Rydberg blockade on a 9×5 array, at detuning Δ = 0

45 atoms sit on a square grid of spacing 1:
  1  2  3  4  5
  6  7  8  9 10
 11 12 13 14 15
 16 17 18 19 20
 21 22 23 24 25
 26 27 28 29 30
 31 32 33 34 35
 36 37 38 39 40
 41 42 43 44 45
A radius of 2.1 blockades 202 pairs. No such pair may be doubly excited. In units of half the Rabi frequency, H = −Σ σˣᵢ − Δk on the allowed configurations, where k counts excited atoms and Δ = 0. Bound the lowest energy E₀.

Bounds, including those on Hψ/ψ, ⟨k⟩ and the cliques' levels, are rounded outwards (lower ones down, upper ones up). Widths come from the printed bounds.

Keeping the blockade only inside the cliques {1,2,3,7}, {4,8,9,10,14}, {5,15}, {6,11,12,16}, {13,17,18,19,23}, {20,24,25,30}, {21}, {22,26,27,28,32}, {29,33,34,35,39}, {31,36,37,41}, {38,42,43,44}, {40,45} enlarges the space, which can only lower the energy. Each clique is then a superatom whose drive grows as √size, with lowest level −√5 > −2.237, −√4 = −2, −√2 > −1.415 and −√1 = −1, so E₀ ≥ −4×2.237 − 5×2 − 2×1.415 − 1 = −22.778.

Off-diagonal elements are ≤ 0, so E₀ ≥ min Hψ/ψ for any ψ > 0 (Barta). The N(k) configurations with k excitations leave at most F(k) atoms free to be excited. Take ψ = 0.47ᵏ. Then Hψ/ψ (last column) is lowest for an excited set that leaves the most free:
k | N | such a set | F | −k/0.47 − 0.47F ≥
0 | 1 | {} | 45 | −21.15
1 | 45 | {1} | 39 | −20.46
2 | 788 | {1,5} | 34 | −20.24
3 | 6924 | {1,5,8} | 29 | −20.02
4 | 32,942 | {1,5,8,16} | 24 | −19.8
5 | 85,625 | {1,5,8,16,20} | 19 | −19.57
6 | 117,264 | {1,5,8,16,20,23} | 14 | −19.35
7 | 77,870 | {1,4,15,30,38,41,45} | 9 | −19.13
8 | 21,474 | {1,4,12,15,21,24,32,41} | 5 | −19.38
9 | 1726 | {1,4,12,15,21,24,32,35,41} | 1 | −19.62
10 | 8 | {1,4,12,15,21,24,32,35,41,44} | 0 | −21.28
So this ψ gives E₀ ≥ −21.28. From above, ψ = 0.4ᵏ weights the rows by N×0.16ᵏ, mostly k = 0 (1.1%), k = 1 (8.0%), k = 2 (22.5%), k = 3 (31.7%), k = 4 (24.1%), k = 5 (10.0%) and k = 6 (2.2%). The unrounded weights give ⟨k⟩ ≥ 3.097, so E₀ ≤ −(2/0.4)⟨k⟩ ≤ −15.48.

Now let ψ be any function of k. Barta gives E₀ ≥ −19.69 if every ratio r(k) = ψ(k+1)/ψ(k) has F(k)r(k) ≤ 19.69 − k/r(k−1). Rounding each down:
  r(0) = 19.69/45 → 0.4375
  r(1) = (19.69 − 1/0.4375)/39 → 0.4462
  r(2) = (19.69 − 2/0.4462)/34 → 0.4472
  r(3) = (19.69 − 3/0.4472)/29 → 0.4476
  r(4) = (19.69 − 4/0.4476)/24 → 0.448
  r(5) = (19.69 − 5/0.448)/19 → 0.4489
  r(6) = (19.69 − 6/0.4489)/14 → 0.4517
  r(7) = (19.69 − 7/0.4517)/9 → 0.4658
  r(8) = (19.69 − 8/0.4658)/5 → 0.503
  r(9) = (19.69 − 9/0.503)/1 → 1.7973
and finally 19.69 − 10/1.7973 ≈ 14 ≥ 0. This is a tridiagonal eigenproblem with squared off-diagonals (k+1)F(k) = 45, 78, 102, 116, 120, 114, 98, 72, 45, 10. Rayleigh's upper bound replaces F(k) by its mean (k+1)N(k+1)/N(k), giving 45, 70.0, 79.1, 76.1, 65.0, 49.3, 32.5, 17.6, 6.51, 0.463.

Or each excited atom brings its own factor:
atoms | neighbours | factor | true occupation ≈
1, 5, 41, 45 | 1: {2,3,6,7,11} | 0.57 | 0.16
2, 4, 42, 44 | 2: {1,3,4,6,7,8,12} | 0.53 | 0.09
6, 10, 36, 40 | 6: {1,2,7,8,11,12,16} | 0.45 | 0.08
3, 43 | 3: {1,2,4,5,7,8,9,13} | 0.45 | 0.06
11, 15, 31, 35 | 11: {1,6,7,12,13,16,17,21} | 0.47 | 0.07
16, 20, 26, 30 | 16: {6,11,12,17,18,21,22,26} | 0.47 | 0.09
21, 25 | 21: {11,16,17,22,23,26,27,31} | 0.5 | 0.09
7, 9, 37, 39 | 7: {1,2,3,6,8,9,11,12,13,17} | 0.35 | 0.04
8, 38 | 8: {2,3,4,6,7,9,10,12,13,14,18} | 0.44 | 0.05
12, 14, 32, 34 | 12: {2,6,7,8,11,13,14,16,17,18,22} | 0.44 | 0.05
17, 19, 27, 29 | 17: {7,11,12,13,16,18,19,21,22,23,27} | 0.42 | 0.05
22, 24 | 22: {12,16,17,18,21,23,24,26,27,28,32} | 0.42 | 0.05
13, 33 | 13: {3,7,8,9,11,12,14,15,17,18,19,23} | 0.35 | 0.06
18, 28 | 18: {8,12,13,14,16,17,19,20,22,23,24,28} | 0.4 | 0.05
23 | 23: {13,17,18,19,21,22,24,25,27,28,29,33} | 0.41 | 0.05
Of the 344,667 configurations, none is worse than the first of these three:
  {1,5,8,17,20,26,29,38,41,45} excited, none free: −4/0.57 − 2/0.44 − 2/0.42 − 2/0.47 ≥ −20.581
  {3,6,10,17,24,26,33,40,42} excited, none free: −4/0.45 − 2/0.42 − 1/0.47 − 1/0.35 − 1/0.53 ≥ −20.523
  {1,5,8,16,20,23,32,35,41,44} excited, none free: −3/0.57 − 2/0.44 − 3/0.47 − 1/0.41 − 1/0.53 ≥ −20.518
So E₀ ≥ −20.581, against −21.28 with one factor.

Barta's and Rayleigh's bounds, each optimized separately, with parameters counted after symmetry and widths relative to the 15.7798 that driving provably gains:
  ψ(k), from the two tridiagonal eigenvalues (10 parameters): [−19.6865, −15.5241], 26%
  a factor per excited atom (15 parameters, 2 s): [−20.4130, −15.6790], 30%
  × a function of k (24 parameters, 4 s): [−18.6783, −15.6995], 19%
  × a factor per free atom (39 parameters, 6 s): [−16.3016, −15.7740], 3.3%
  eigenvector (all 344,667 configurations, 2 s): [−15.7799, −15.7798]

Elsewhere ψ(k) gives [−8.85, −7.95] at Δ = −4, [−30.54, −23.68] at Δ = 2 and [−200.52, −200.02] at Δ = 20. For large Δ the ends approach −10Δ − 10/Δ and −10Δ − 0.463/Δ.